Temple and Schur bounds for Fe₄ as a sulfide-bridged cubane

All 4 sites are Fe²⁺ (s = 2). H = Σ J Sᵢ·Sⱼ over 6 bonds (model values, cm⁻¹):
J = 180 on 1–2
J = 170 on 1–3
J = 150 on 2–3, 2–4, 3–4
J = 120 on 1–4
Bound E(S), the lowest energy of total spin S, and find the ground state's spin.

Bounds are rounded outwards (lower ones down, upper ones up), and the squared elements w and the terms of Schur's sum are rounded up. Errors and differences come from the printed numbers.

With S(…) summing spins, H is H₀ = 150 S₂·S₃ + 170 S₁·S(2,3) + 150 S(1,2,3)·S₄ plus V = 10 S₁·S₂ − 30 S₁·S₄. If S(2,3) and S(1,2,3) have spins a and b, H₀ has Kambe's levels ε = −10 a(a+1) + 10 b(b+1) + 75 S(S+1) − 1860. Piece by piece,
  10 S₁·S₂ ≥ −10×2×(2 + 1) = −60
  −30 S₁·S₄ ≥ −30×2×2 = −120
So V ≥ −60 − 120 = −180.

By Weyl, a sector's nth level is at least its nth ε − 180; ρ is this bound for n = 2. Its first Kambe state has ⟨H⟩ = η ≥ E, where each bond of V adds J × projection factors × the dot product of the groups it joins. V's squared elements w to other states follow from 6j symbols, and only nonzero ones are listed. Temple gives E ≥ η − Σw/(ρ − η) if η < ρ. The Schur complement gives E ≥ L if L < ρ and Σ w/(ε − 180 − L) ≤ η − L.

S = 0, 5 multiplets: (a, b) = (4, 2) at ε = −2000, (3, 2) at −1920, (2, 2) at −1860, (1, 2) at −1820, …
  η = −2000 + 10×(1/2)×(−10) − 30×(−2/3)×(−6) = −2170, and ρ = −2100.
  To (3, 2) at −1920: w = 10²×9/7 < 128.572
  Temple: E ≥ −2170 − 128.572/70 ≥ −2171.837.
  Schur: L = −2171.791 works, as 128.572/71.791 ≤ 1.790921 ≤ 1.791.

S = 1, 12 multiplets: (a, b) = (4, 2) at ε = −1850, (3, 1) at −1810, (4, 3) at −1790, (3, 2) at −1770, …
  η = −1850 + 10×(1/2)×(−10) − 30×(−2/3)×(−5) = −2000, and ρ = −1990.
  To (4, 3) at −1790: w = 30²×20/9 = 2000
  To (3, 2) at −1770: w = 10²×9/7 < 128.6
  Temple: E ≥ −2000 − 2128.6/10 ≥ −2212.860, worse than Weyl's −2030.
  Schur: L = −2033.195 works, as 2000/63.195 + 128.6/83.195 ≤ 31.6481 + 1.5458 = 33.1939 ≤ 33.195. Weyl's −2030 is better.

Diagonalization certifies −2170.58571 ≤ E(0) ≤ −2170.58570. Errors from that upper end, relative to η − E ≈ −2170 + 2170.5857 = 0.5857, with Schur and Ritz keeping the lowest Kambe states exactly:
  Weyl: ≥ −2180 (1607%)
  Temple: ≥ −2171.837 (214%)
  1 state: ≥ −2171.791 (206%), ≤ −2170 (100%)
  2 states: ≥ −2170.5913 (0.96%), ≤ −2170.5828 (0.50%)
  3 states: ≥ −2170.58573 (<0.01%), ≤ −2170.58569 (<0.01%)
Second-order perturbation theory, −2170 − 128.572/80 ≈ −2171.607, is too low by 174% of η − E.

For other spins Weyl gives E(2) ≥ −1730 from (4, 2), E(3) ≥ −1280 from (4, 2), E(4) ≥ −680 from (4, 2), and no less for the rest. So S = 0 is lowest, by between −2030 + 2170.5857 = 140.5857 and −2000 + 2170.58571 = 170.58571 cm⁻¹.